A sum of squares for a Heisenberg magnet on a ring of seven sites

Site i has spin sᵢ and spin vector Sᵢ (ħ = 1). Enclose the lowest eigenvalue E₀ of
  H = S₁·S₂ + 2S₁·S₇ + 2S₂·S₃ + S₃·S₄ + 2S₄·S₅ + 2S₅·S₆ + 2S₆·S₇, with all spins 1/2

Bounds are rounded outwards (lower ones down, upper ones up). Percentages come from the rounded numbers as printed.

The aim is to write the energy as a constant plus squares A†A, whose means cannot be negative. Write [i j] for 4Sᵢ·Sⱼ. For spins ½, [i j]² = 3 − 2[i j] and [i j][j k] + [j k][i j] = 2[i k]. H is unchanged by the site permutation (1 4)(2 3)(5 7). Average the ground state over the group that this generates, and write ≃ between operators that then have equal means. Let K = 4H ≃ 2[1 2] + 4[1 7] + 2[2 3] + 4[5 6], and take
  A₁ = 3 + [4 5] + [4 6] + [5 6]
    A₁² = 18 + 6[4 5] + 6[4 6] + 6[5 6] ≃ 18 + 6[1 7] + 6[1 6] + 6[5 6]
  A₂ = 8 + 2[1 2] − [1 6] + 2[2 3]
    A₂² = 91 + 24[1 2] − 18[1 6] + 24[2 3] − 4[2 6] + 8[1 3] − 4[1 6][2 3]
  A₃ = 6 − 5[1 6] + 2[3 6]
    A₃² = 123 − 110[1 6] + 16[3 6] − 20[1 3] ≃ 123 − 110[1 6] + 16[2 6] − 20[1 3]
Let W = 32A₁² + 4A₂² + A₃², and compare it with the energy term by term:
operator | coefficient in W | in 48K
[1 2] | 4·24 = 96 | 96
[1 7] | 32·6 = 192 | 192
[2 3] | 4·24 = 96 | 96
[5 6] | 32·6 = 192 | 192
[1 6] | 32·6 + 4·(−18) − 110 = 10 | 0
[2 6] | 4·(−4) + 16 = 0 | 0
[1 3] | 4·8 − 20 = 12 | 0
[1 6][2 3] | 4·(−4) = −16 | 0
1 | 32·18 + 4·91 + 123 = 1063 | 0
So 48K ≃ W − 1063 − 10[1 6] − 12[1 3] + 16[1 6][2 3]. As ⟨W⟩ ≥ 0 and each bracket is −3 or 1, 4E₀ ≥ (−1063 − 10 − 12 − 48)/48 = −1133/48 ≥ −23.6042.

For an upper bound, take −a + b − c, where a = (1,7)(2,3)(4,5), b = (1,7)(2,3)(5,6), c = (2,3)(4,5)(6,7) are products of singlets (↑↓ − ↓↑)/√2, with the free spin up. Between two of them, Sᵢ·Sⱼ is −3/4 or 3/4 times the overlap if their bonds link i to j in an odd or even number of steps, and otherwise 0. So
  ⟨a|H|a⟩ = (3/4)(−2 − 2 − 2) = −9/2
  ⟨a|b⟩ = −1/2, ⟨a|H|b⟩ = (−3/8)(−2 − 2 − 2 − 2) = 3
  ⟨a|c⟩ = 1/2, ⟨a|H|c⟩ = (3/8)(−2 − 2 − 2 − 2) = −3
  ⟨b|H|b⟩ = (3/4)(−2 − 2 − 2) = −9/2
  ⟨b|c⟩ = −1/4, ⟨b|H|c⟩ = (−3/16)(−2 − 2 − 2 − 2 − 2) = 15/8
  ⟨c|H|c⟩ = (3/4)(−2 − 2 − 2) = −9/2
and ⟨H⟩ = [−9/2 − 2·3 + 2·(−3) − 9/2 − 2·(15/8) − 9/2]/[1 − 2·(−1/2) + 2·(1/2) + 1 − 2·(−1/4) + 1] = −117/22 ≤ −5.3181.

Hence −5.9011 ≤ E₀ ≤ −5.3181, a gap of 11% of the trial energy's depth below the spectrum's mean (at 0). Numerically (uncertified) E₀ ≈ −5.4410, so the lower bound has 79% of the slack.